A two-dimensional donor with Rashba and Dresselhaus couplings, in an in-plane Zeeman field

In effective atomic units, H = ½p² + 1.5σ_xp_y − ½σ_yp_x − ½σ_x − 1/r, with Pauli matrices σ. The Rashba and Dresselhaus constants are 1 and 0.5, with x along [110]. Enclose E, the second level with even parity under x → −x combined with σ_x, in the 2D continuum.

Bounds are rounded outwards (lower ones down, upper ones up). Gaps and percentages come from the printed numbers.

Without the attraction, H₀ has the lowest band ½p² − √((1.5p_y − 0.5)² + (½p_x)²). At its minimum the spin lies along the field, and the energy is E₀ = −1.5²/2 − 0.5 = −1.625. Below, a label (m, spin) stands for its normalized projection on the mirror sector, so that m = 0 with ↑ has the spinor (|↑⟩ + |↓⟩)/√2.

Giving 0.15p² to the attraction puts its second level in this sector, n = 3/2, at −(2/9)/0.3. Then the band of H₀ − 0.15p² starts at −1.5²/1.4 − 0.5 = −59/28. Together, E ≥ −2.8479.

To prove E ≥ ε, show that H − ε has at most one negative eigenvalue. For a share t of the kinetic energy, write H − ε = [t(p² + λ²)/2 − 1/r] + W. The bracket is diagonal in the Sturmians, which are Coulomb functions with the common exponent λ and ⟨1/r⟩ = 1. Its entries are tλn − 1, with n = radial nodes + |m| + ½, so only the first few are negative. If W ≥ 0, then W ≥ WP(PWP)⁻¹PW for any projector P (Aronszajn), and with P on a few Sturmians that leaves a finite matrix.

Now P takes all Sturmians with n ≤ N. The upper bound is Rayleigh–Ritz's in the same shells, with its own λ, and both are checked in interval arithmetic.
N | functions | λ | t | lower | upper | gap/binding | seconds, given λ
3/2 | 4 | 2 | 0.23 | −2.43 | −0.7 | 7.4 | 0.009
5/2 | 9 | 2 | 0.18 | −2.24 | −1.26 | 4.2 | 0.01
9/2 | 25 | 2 | 0.12 | −2.02 | −1.68 | 1.5 | 0.01
13/2 | 49 | 1.5 | 0.123 | −1.928 | −1.802 | 0.54 | 0.02
19/2 | 100 | 1.5 | 0.103 | −1.871 | −1.846 | 0.11 | 0.03
27/2 | 196 | 1.5 | 0.099 | −1.86005 | −1.85811 | 0.0083 | 0.04
39/2 | 400 | 1.5 | 0.098 | −1.859122 | −1.859093 | 1.2e-4 | 0.2
49/2 | 625 | 1.5 | 0.098 | −1.85910867 | −1.85910802 | 2.8e-6 | 0.5
The binding energy obeys 0.23410802 ≤ E₀ − E ≤ 0.23410867, and relative gaps use its lower end. The earlier lower bound falls short of the best upper one by 422% (shared kinetic energy).

Keeping only the lowest angular momenta, at N = 27/2 and the same λ, with t searched afresh:
max abs(m) | its weight in ψ at N = 49/2 (uncertified) | lower | upper
0 | 0.0917 | −3.1 | −0.7
1 | 0.1324 | −2.42 | −1.45
2 | 0.1808 | −2.17 | −1.69
3 | 0.1857 | −2.02 | −1.786
4 | 0.1517 | −1.950 | −1.822

The best Ritz function's moments (uncertified) are ⟨1/r⟩ ≈ 0.470, ⟨r⟩ ≈ 3.25, ⟨σ_xp_y⟩ ≈ −1.49, ⟨σ_yp_x⟩ ≈ 0.0515 and ⟨σ_x⟩ ≈ 0.992.

Other levels, bounded the same way:
sector | level | lower | upper | level − E ≥ | ≤
odd mirror parity | 1 | −2.71288 | −2.71287 | −0.85378 | −0.85376
even mirror parity | 1 | −3.68087 | −3.68086 | −1.82177 | −1.82175

Varying the Zeeman field:
Zeeman field | E₀ | binding at least | at most
0 | −1.125 | 0.26934 | 0.26936
0.25 | −1.375 | 0.23702 | 0.23705
0.5 | −1.625 | 0.23410 | 0.23411
1 | −2.125 | 0.23125 | 0.23129
2 | −3.125 | 0.22861 | 0.22865